The best shape of cluster for the attractive Hubbard model on a chain with four-rings and four sites per cell at n = 1

Spin-½ electrons move on an infinite one-dimensional lattice with sites A, B, C and D in each cell. Each cell's bonds, with the far end's cell offset in brackets, are of three types:
  α: A–D, B–C
  β: C–D
  γ: C–D(1), D–C(1)
Coordination numbers are 1 for A and B, and 4 for C and D.

  H = −Σ_bonds t T_ij + Σ_sites (U/2) q_i²,

with T_ij = Σ_σ (c†_iσ c_jσ + h.c.) and q_i = n_i − 1. Here t = 1 and U = −8. There is n = 1 electron per site, and e is the ground-state energy per site.

Which of these clusters of five sites gives the highest lower bound on e? Sites are named by position, so B1 is site B of cell 1.
  (a) A0 D0 C1 C2 D2
  (b) A0 D0 C1 D1 D2
  (c) A0 D0 C1 D1 C2
  (d) C0 A1 C1 D1 D2
  (e) C0 A1 C1 D1 C2
  (f) C0 B1 C1 D1 C2
  (g) A0 C0 D0 A1 D1
  (h) A0 B0 C0 D0 C1
  (i) A0 C0 D0 C1 D1

Bounds are rounded outwards (lower ones down, upper ones up). Gaps come from the printed numbers.

Averaging a ground state over the lattice's symmetries keeps its energy and gives equivalent terms equal means. The equivalent sites are A ~ B and C ~ D. So if a cluster operator h has the same total coefficient, for each type of term, as one cell of H, then 4e = ⟨h⟩, which is at least the lowest level λ of h over all sectors of particle number and Sᶻ. Particle–hole symmetry makes a chemical potential unnecessary. A cluster's means refer to the lowest state of h, or to a mixture if there are several. A cell has two α bonds, one β bond and two γ bonds, so with the sites numbered as listed, equal weights are:
cluster | bonds | shape | weight of a bond (α, β, γ) | of a site (A, C)
(a) | α 12, β 45, γ 23 35 | path | 2, 1, 1 | 2, 1/2
(b) | α 12, β 34, γ 23 35 | tree | 2, 1, 1 | 2, 1/2
(c) | α 12, β 34, γ 23 45 | path | 2, 1, 1 | 2, 1/2
(d) | α 24, β 34, γ 14 35 | tree | 2, 1, 1 | 2, 1/2
(e) | α 24, β 34, γ 14 45 | star | 2, 1, 1 | 2, 1/2
(f) | α 23, β 34, γ 14 45 | tree | 2, 1, 1 | 2, 1/2
(g) | α 13 45, β 23, γ 25 | path | 1, 1, 2 | 1, 2/3
(h) | α 14 23, β 34, γ 45 | tree | 1, 1, 2 | 1, 2/3
(i) | α 13, β 23 45, γ 25 34 | 4-ring, one dangling site | 2, 1/2, 1 | 2, 1/2

Upper bounds come from trial states. Uncorrelated sites, filled at random so as to minimize just the on-site terms, have energy −4. A Hartree–Fock state (densities that differ by up to 1.94 on equivalent sites) gives e ≤ −4.2981. Matrix-product states of bond dimension 16, 40 and 100 give e ≤ −4.3501, −4.3585 and −4.3616. A gap is the distance from a lower bound to −4.3616, relative to the energy −4 + 4.3616 = 0.3616 gained over the uncorrelated sites.

N lists the particle numbers in one optimal mixture, with uncertified probabilities.
cluster | equal weights | optimized weights | gap | N | seconds
(a) | −4.7254 | −4.7013 | 94% | 4 (0.50), 6 (0.50) | <0.1
(b) | −4.7168 | −4.6268 | 73% | 4 (0.464), 5 (0.072), 6 (0.464) | <0.1
(c) | −4.7254 | −4.6638 | 84% | 4 (0.46), 5 (0.08), 6 (0.46) | <0.1
(d) | −4.6904 | −4.5854 | 62% | 3 (0.012), 4 (0.481), 5 (0.013), 6 (0.481), 7 (0.013) | 0.1
(e) | −4.5865 | −4.4311 | 19% | 2 (0.133), 4 (0.365), 6 (0.364), 8 (0.133), others (0.005) | 0.1
(f) | −4.7168 | −4.6595 | 82% | 4 (0.50), 6 (0.50) | <0.1
(g) | −4.7622 | −4.6675 | 85% | 4 (0.498), 6 (0.499), others (0.003) | <0.1
(h) | −4.7605 | −4.5888 | 63% | 2 (0.029), 3 (0.025), 4 (0.427), 5 (0.038), 6 (0.427), 7 (0.025), 8 (0.029) | 0.1
(i) | −4.6555 | −4.5573 | 54% | 4 (0.499), 6 (0.499), others (0.002) | 0.1

Cluster (e) is best either way. More bonds do not settle it: (i) has 5, against 4 in (e). Reweighting helps (h) most, by 0.1717.

The weights of (a) round to
  h = −2 T_12 − T_45 − 1.02 T_23 − 0.98 T_35 − 8 q_1² − 2.29 q_2² − 1.31 q_3² − 0.1 q_4² − 4.3 q_5².
With 0, 1, 2, … electrons the lowest levels are about −16.00, −16.19, −17.77, −17.93, −18.805, −18.51, −18.805, −17.93, −17.77, −16.19, −16.00. The proved minimum gives e ≥ −18.8050/4 ≥ −4.7013.

The weights of (i) round to
  h = −2 T_13 − 0.78 T_23 − 0.22 T_45 − 0.14 T_25 − 1.86 T_34 − 8 q_1² − 0.38 q_2² − 6.86 q_3² − 0.85 q_4² + 0.09 q_5².
The levels are about −16.00, −16.27, −18.12, −18.236, −18.229, −18.236, −18.229, −18.236, −18.12, −16.27, −16.00. The proved minimum gives e ≥ −18.2359/4 ≥ −4.5590. A separate certificate, not shown, has less rounded coefficients, and its own minimum over all particle numbers gives −4.5573.

For (e), h is the sum over rows of the coefficient times the average of the operators.
operators | equal share | mean at equal shares (uncertified) | optimized coefficient, rounded
q_i² on C and D, total −8:
  q_1², q_5² | 1/2 | 0.93 | 0
  q_3² | 1/4 | 0.93 | 0
  q_4² | 1/4 | 0.76 | −8
The terms that leave no choice add −2 T_24 − T_34 − 2(T_14 + T_45)/2 − 8 q_2².
The levels are about −16.00, −16.38, −17.724, −17.724, −17.724, −17.724, −17.724, −17.724, −17.724, −16.38, −16.00. The proved minimum gives e ≥ −17.7241/4 ≥ −4.4311. Equal weights let ⟨q_3²⟩ exceed ⟨q_4²⟩ by 0.17, and the optimum brings both to about 0.86.

The gap 0.0695 of (e) splits among the terms of H by the difference of their uncertified means:
term | coefficient per site | mean in the bound | in the best trial state | part of the gap
T_ij on α bonds | −0.5 | 0.5746 | 0.7606 | −0.093
T_ij on β bonds | −0.25 | 0.6611 | 0.3946 | 0.067
T_ij on γ bonds | −0.5 | 0.6612 | 0.4000 | 0.131
q_i² on A and B | −2 | 0.9599 | 0.9517 | 0.016
q_i² on C and D | −2 | 0.8640 | 0.8896 | −0.051

Two shapes can share H, each adding its own λ. Pairing (e) with (a), (b), (c), (d), (f), (g), (h) or (i) gains nothing at this precision.

Result: −4.4311 ≤ e ≤ −4.3616, a gap of 19%. The lower bound comes from cluster (e), as worked above. The best mean-field energy found, −4.2981, is too high by 0.0635 to 0.1330.

With U tripled, the optimized bounds become (a) −12.2626, (b) −12.2250, (c) −12.2531, (d) −12.2152, (e) −12.1466, (f) −12.2351, (g) −12.2536, (h) −12.2176 and (i) −12.2124, so the lead is unchanged.